A donor in a parabolic wire and a transverse magnetic field

The confinement has ω_x = 0.5 and ω_z = 0.5, and B = 0.25 lies along z. In effective atomic units and without spin, H = ½(p + A)² + 0.125x² + 0.125z² − 1/r, with A = (0, 0.25x, 0). Enclose E, the second level with even parity under (x, y) → (−x, −y) and even parity under z → −z, in the 3D continuum.

Bounds, including intermediate ones, are rounded outwards (lower ones down, upper ones up). Gaps and percentages come from the printed numbers.

Expanded, H = H₀ − 1/r with H₀ = ½p² + (5/32)x² + 0.125z² + 0.25x p_y. Its normal modes have Ω⁴ − 0.3125Ω² = 0, or Ω = 0 and 0.5590; Ω = 0.5 along z. So its spectrum in the sector starts at E₀ ≈ 0.5295.

Giving 0.275p² to the attraction puts its level n = 2 at −0.125/0.55. Then H₀ − 0.275p² has Ω⁴ − (9/64)Ω² = 0, or Ω = 0 and 0.375; Ω = 0.3354 along z, so it's at least 0.3552. Together, E ≥ 0.1279.

To prove E ≥ ε, show that H − ε has at most one negative eigenvalue. For a share t of the kinetic energy, write H − ε = [t(p² + λ²)/2 − 1/r] + W. The bracket is diagonal in the Sturmians, which are Coulomb functions with the common exponent λ and ⟨1/r⟩ = 1. Its entries are tλn − 1, with n = radial nodes + ℓ + 1, so only the first few are negative. If W ≥ 0, then W ≥ WP(PWP)⁻¹PW for any projector P (Aronszajn), and with P on a few Sturmians that leaves a finite matrix. For one function φ, with w = ⟨s, Wφ⟩ on each Sturmian s, the determinant changes sign, so that one negative eigenvalue is lifted, if ⟨φ, Wφ⟩ + Σw²/(tλn − 1) < 0. Sturmians left out of a table have w = 0.

Take t = 0.3, λ = 1.3 and ε = 0.18. Then H₀ − 0.15p² has Ω⁴ − (7/32)Ω² = 0, or Ω = 0 and 0.467707; Ω = 0.418330 along z, so it's at least 0.44301. That is at least ε + tλ²/2 = 0.4335, so W ≥ 0. For the single Sturmian φ with nℓ, m = 2s, 0,
  Wφ = [1.82/r − 1.025 + (5/32)x² + 0.125z² + 0.25x p_y]φ.
The table has each operator's element between s and φ at λ = 1. By scaling, w is their sum with the weights −1.025/1.3 ≈ −0.78846, 0.15625/1.3³ ≈ 0.071120, 0.125/1.3³ ≈ 0.056896 and 0.25/1.3 ≈ 0.19231, plus 1.82 for s = φ.
s (nℓ, m) | overlap | x² | z² | x p_y | w | tλn − 1 | w²/(tλn − 1)
1s, 0 | −√2/2 | −3√2/2 | −3√2/2 | 0 | 0.2860 | −0.61 | −0.1341
2s, 0 | 2 | 7 | 7 | 0 | 1.139 | −0.22 | −5.897
3s, 0 | −√6/2 | −4√6 | −4√6 | 0 | −0.2886 | 0.17 | 0.4899
3d, 2 | 0 | −15√2/4 | 0 | −√2/2 | −0.5132 | 0.17 | 1.549
3d, 0 | 0 | 5√3/2 | −5√3 | 0 | −0.1848 | 0.17 | 0.2009
3d, −2 | 0 | −15√2/4 | 0 | √2/2 | −0.2412 | 0.17 | 0.3422
4s, 0 | 0 | 9√2/2 | 9√2/2 | 0 | 0.8147 | 0.56 | 1.185
4d, 2 | 0 | 3√3 | 0 | √3/2 | 0.5361 | 0.56 | 0.5132
4d, 0 | 0 | −3√2 | 6√2 | 0 | 0.1810 | 0.56 | 0.05850
4d, −2 | 0 | 3√3 | 0 | −√3/2 | 0.2030 | 0.56 | 0.07359
5s, 0 | 0 | −√10/2 | −√10/2 | 0 | −0.2024 | 0.95 | 0.04312
5d, 2 | 0 | −√42/4 | 0 | 0 | −0.1152 | 0.95 | 0.01397
5d, 0 | 0 | √7/2 | −√7 | 0 | −0.05645 | 0.95 | 0.0034
5d, −2 | 0 | −√42/4 | 0 | 0 | −0.1152 | 0.95 | 0.01397
The last column and ⟨φ, Wφ⟩ = 1.139 add up to −0.41 < 0. That lifts one of the two negative eigenvalues, so E ≥ 0.18.

Now P takes all Sturmians with n ≤ N. The upper bound is Rayleigh–Ritz's in the same shells, with its own λ, and both are checked in interval arithmetic.
N | functions | λ | t | lower | upper | gap/binding | seconds, given λ
2 | 2 | 1.1 | 0.32 | 0.24 | 1.05 | 4.6 | 0.01
3 | 6 | 1.4 | 0.2 | 0.277 | 0.57 | 1.7 | 0.01
5 | 19 | 1.4 | 0.17 | 0.315 | 0.413 | 0.56 | 0.02
7 | 44 | 1.4 | 0.151 | 0.336 | 0.375 | 0.22 | 0.04
10 | 110 | 1.4 | 0.144 | 0.3461 | 0.3613 | 0.086 | 0.1
14 | 280 | 1.4 | 0.142 | 0.3510 | 0.3547 | 0.021 | 0.5
17 | 489 | 2 | 0.0778 | 0.35274 | 0.35369 | 0.0054 | 2
With E₀ ≈ 0.529508, the binding energy obeys 0.17581 ≤ E₀ − E ≤ 0.17677, and relative gaps use its lower end. The earlier lower bounds fall short of the best upper one by 128% (shared kinetic energy) and 98.8% (one-function projection).

Keeping only the lowest angular momenta, at N = 14 and the same λ, with t searched afresh:
max ℓ | its weight in ψ at N = 17 (uncertified) | lower | upper
0 | 0.2490 | 0.22 | 0.84
2 | 0.5217 | 0.320 | 0.49
4 | 0.1633 | 0.339 | 0.401
6 | 0.0472 | 0.3449 | 0.372
8 | 0.0135 | 0.3477 | 0.3610

The best Ritz function's moments (uncertified) are ⟨1/r⟩ ≈ 0.298, ⟨x²⟩ ≈ 0.946, ⟨y²⟩ ≈ 19.8, ⟨z²⟩ ≈ 0.961 and ⟨L_z⟩ ≈ −0.0373.

Other levels, bounded the same way:
sector | level | lower | upper | level − E ≥ | ≤
even m, odd in z | 1 | 0.56065 | 0.56067 | 0.20696 | 0.20793
odd m, even in z | 1 | 0.23655 | 0.23670 | −0.11714 | −0.11604
odd m, odd in z | 1 | 0.79994 | 0.80092 | 0.44625 | 0.44818
even m, even in z | 1 | −0.32163 | −0.32158 | −0.67532 | −0.67432

Varying B:
B | E₀ | binding at least | at most
0.0875 | 0.5038 | 0.1610 | 0.1647
0.175 | 0.5149 | 0.1669 | 0.1707
0.25 | 0.5295 | 0.17581 | 0.17677
0.35 | 0.5552 | 0.1888 | 0.1926